Weighted clusters for the spin-1/2 XY model on the bilayer square lattice, J = (1, 0.6), Δ = 0

Spins 1/2 sit on the infinite bilayer square lattice. Its 2D cell has two sites (A1, A2), and A1(1,0) is A1 shifted by (1,0) cells. Each cell's five bonds form two symmetry classes:
class 1, J₁ = 1: A1–A1(1,0), A1–A1(0,1), A2–A2(1,0), A2–A2(0,1) (in a layer, making separate nets)
class 2, J₂ = 0.6: A1–A2 (rungs, making dimers)
H = Σ J (SˣᵢSˣⱼ + SʸᵢSʸⱼ + Δ SᶻᵢSᶻⱼ) counts each bond once, with Δ = 0 and ħ = 1. Bound the ground-state energy per site, e.

Bounds are rounded outwards (lower ones down, upper ones up). Unless stated otherwise, gaps and percentages come from the printed numbers.

Let t₁, t₂ be the means of ⟨SˣSˣ + SʸSʸ⟩ over each class and z₁, z₂ those of ⟨SᶻSᶻ⟩ over each class. Then e = 2t₁ + 0.3 t₂. One bond splits by its total Sᶻ, with levels −0.5, 0.5, 0 in class 1; −0.3, 0.3, 0 in class 2. Term by term, e ≥ −2 × 0.5 − (1/2) × 0.3 = −1.1500.

Any state bounds e from above. These repeat a unit along the given cell vectors, perhaps with commuting or disjoint gates on top, so that interval arithmetic can evaluate them on the infinite lattice.
optimized unit | repeated by | e ≤
four unentangled spins | (1,1) (1,−1) | −0.575 + 10⁻⁶
four spins with 10 commuting gates exp(−iθSᶻSᶻ), one a bond, in local axes | (1,1) (1,−1) | −0.6110
one 16-site cluster | (2,−2) (1,3) | −0.6002
one 16-site cluster joined by four 4-site gates | (2,2) (2,−2) | −0.6137

For Anderson's cluster bound, spread one cell's total couplings, 4 for t₁, 0.6 for t₂, 0 for z₁ and 0 for z₂, over the matching terms in a cluster, to make an operator W. Averaged over its symmetry copies, ⟨W⟩ = 2e in the ground state, so e ≥ λ/2 for its lowest eigenvalue λ. The weights can be tuned, and other terms added with weights that cancel over equivalent places, since neither changes that average. These are six of 43 clusters tried with tuned weights, each the best trade-off of bound and simplicity in its size range, except III, picked as a weaker contrast:
I, A1 with four of its five neighbours: A1, A1(−1,0), A1(0,1), A1(0,−1), A2
II, A1 with its five neighbours and one further site: A1, A1(−1,0), A1(1,0), A1(0,1), A1(0,−1), A2, A2(−1,0)
III, a class-1 square with four of its twelve neighbours: A1, A1(1,0), A1(1,1), A1(0,1), A2, A2(1,0), A2(0,1), A2(1,1)
IV, A1 with its five neighbours and three further sites: A1, A1(−1,0), A1(1,0), A1(0,1), A1(0,−1), A2, A2(−1,0), A1(−1,1), A1(−1,−1)
V, a class-1 bond with its eight neighbours and two further sites: A1, A1(1,0), A2, A2(1,0), A1(−1,0), A1(2,0), A2(−1,0), A2(2,0), A1(0,1), A1(0,−1), A1(1,1), A1(1,−1)
VI, A1 with its five neighbours and eight further sites: A1, A2, A1(1,0), A1(−1,0), A1(0,1), A1(0,−1), A1(1,1), A1(1,−1), A1(−1,1), A1(−1,−1), A2(1,0), A2(−1,0), A2(0,1), A2(0,−1)

The table has certified lower bounds on e, with the number of free weights in brackets. The gap is from a row's best bound to the best trial state's energy, relative to that energy's magnitude, 0.6137.
cluster | sites | bonds by class | equal weights | tuned weights | added pair terms | added four-site terms | gap | seconds
I | 5 | 3+1 | −0.7139 | −0.7139 (2) | −0.7139 (4) | −0.7139 (7) | 16% | 0.1
II | 7 | 5+2 | −0.7188 | −0.6803 (8) | −0.6716 (18) | −0.6704 (84) | 9.2% | 0.7
III | 8 | 8+4 | −0.7339 | none free | none free | none free | 20% | 0.4
IV | 9 | 9+2 | −0.6968 | −0.6619 (12) | −0.6548 (32) | not run | 6.7% | 1
V | 12 | 12+4 | −0.6921 | −0.6512 (12) | −0.6445 (32) | not run | 5.0% | 5
VI | 14 | 16+5 | −0.6651 | −0.6479 (6) | −0.6412 (20) | not run | 4.5% | 8
On VI, tuned weights close 33% of the gap from −0.6651 and added pair terms 13%. The 7 sites of II beat the 8 of III by 0.0635.

Number the sites of V from 1 to 12. Each row's terms share its weight evenly.
for | terms | equal weight | mean in a ground state of that W | tuned weight
t₁ | 1–2 | 1/3 | −0.261 | 2.35
t₁ | 1–5, 2–6 | 2/3 | −0.311 | 0.5
t₁ | 1–9, 1–10, 2–11, 2–12 | 4/3 | −0.268 | 1.31
t₁ | 3–4 | 1/3 | −0.273 | −0.07
t₁ | 3–7, 4–8 | 2/3 | −0.369 | 0.18
t₁ | 9–11, 10–12 | 2/3 | −0.374 | −0.27
t₂ | 1–3, 2–4 | 0.3 | −0.209 | 0.63
t₂ | 5–7, 6–8 | 0.3 | −0.277 | −0.03
z₁ | 1–2 | 0 | −0.037 | −1.65
z₁ | 1–5, 2–6 | 0 | −0.074 | 0.51
z₁ | 1–9, 1–10, 2–11, 2–12 | 0 | −0.050 | 0.71
z₁ | 3–4 | 0 | −0.064 | 0.16
z₁ | 3–7, 4–8 | 0 | −0.129 | −0.12
z₁ | 9–11, 10–12 | 0 | −0.129 | 0.39
z₂ | 1–3, 2–4 | 0 | −0.018 | −0.01
z₂ | 5–7, 6–8 | 0 | −0.063 | 0.01
Equal weights let t₁ be −0.374 on 9–11 but −0.261 on the equivalent 1–2. Tuning gives these two terms the weights −0.14 and 2.4, and both means become −0.287 in a mixture of the tuned W's lowest states. For total Sᶻ = 0, 1, 2, 3, 4, W's lowest levels are −1.3023, −1.2958, −1.2696, −1.2076, −1.0894, and no other sector goes below the least of them. With these rounded weights, interval Cholesky factorization proves W ≥ −1.3023, so e ≥ −0.6512.

That optimum still tells apart operators that the lattice makes equivalent. Added terms equalize the sets (a), (b) and (c) in turn, each the best of up to four tried, using six of the 20 further free weights.
set | added terms | mean just before its turn | weight
(a) | SˣSˣ + SʸSʸ on 1–4, 2–3 | 0.242 | 0.01
(a) | SˣSˣ + SʸSʸ on 1–7, 2–8 | 0.222 | −0.35
(a) | SˣSˣ + SʸSʸ on 3–5, 4–6 | 0.268 | 0.11
(a) | SˣSˣ + SʸSʸ on 3–9, 3–10, 4–11, 4–12 | 0.273 | 0.23
(b) | SˣSˣ + SʸSʸ on 1–8, 2–7 | −0.239 | 0.11
(b) | SˣSˣ + SʸSʸ on 3–6, 4–5 | −0.272 | −0.11
(c) | SˣSˣ + SʸSʸ on 1–6, 2–5 | 0.258 | −0.06
(c) | SˣSˣ + SʸSʸ on 3–8, 4–7 | 0.286 | 0.09
(c) | SˣSˣ + SʸSʸ on 9–10, 11–12 | 0.258 | −0.03
The 16 earlier weights are now 2.28, 0.7, 1.09, 0.09, −0.01, −0.15, 0.8, −0.2, −1.53, 0.3, 1.13, −0.13, −0.01, 0.24, −0.17, 0.17. With this rounding, W ≥ −1.2918, so e ≥ −0.6459, a gain of 0.0053. With unrounded weights, the three steps bring 75%, 12% and 13% of the gain. The table's −0.6445 comes from a separate certificate, with all 32 free weights tuned to seven decimals.

The best lower bound is the table's entry for VI with added pair terms, whose certificate isn't printed. So −0.6412 ≤ e ≤ −0.6137, which is 0.0387 to 0.0662 below the unentangled state's −0.575. Quantum Monte Carlo on 968 sites at temperature 1/40 gives an uncertified −0.6181 ± 0.0002, 84% of the way from the lower bound to the upper.
uncertified mean | optimum of cluster VI | best trial state | difference × coefficient in e
t₁ | −0.2825 | −0.2700 | 0.0250
t₂ | −0.2540 | −0.2460 | 0.0024
z₁ | −0.0408 | −0.0342 | 0.0000
z₂ | −0.0247 | −0.0140 | 0.0000
The last column adds up to 0.0274, which differs from cluster VI's gap of 0.0275 owing to rounding.

Retuning cluster V, without added terms, at other values of Δ gives these bounds, beside its uncertified means:
Δ | e ≥ | t₁ | t₂ | z₁ | z₂
−0.6 | −0.6001 | −0.28 | −0.27 | −0.03 | −0.02
−0.4 | −0.6153 | −0.28 | −0.26 | −0.04 | −0.02
−0.2 | −0.6323 | −0.29 | −0.26 | −0.04 | −0.02
0.2 | −0.6721 | −0.29 | −0.25 | −0.05 | −0.02
0.4 | −0.6960 | −0.29 | −0.25 | −0.06 | −0.03
0.8 | −0.7607 | −0.27 | −0.21 | −0.09 | −0.06
Used as a trial state at another Δ, the original ground state has energy e + (2z₁ + 0.3 z₂)(Δ), which can't be below that row's bound. Since e ≤ −0.6137, Δ = 0.8 gives 2z₁ + 0.3 z₂ ≥ (−0.7607 + 0.6137)/0.8 ≥ −0.184 and Δ = −0.6 gives 2z₁ + 0.3 z₂ ≤ (−0.6001 + 0.6137)/(−0.6) ≤ −0.022.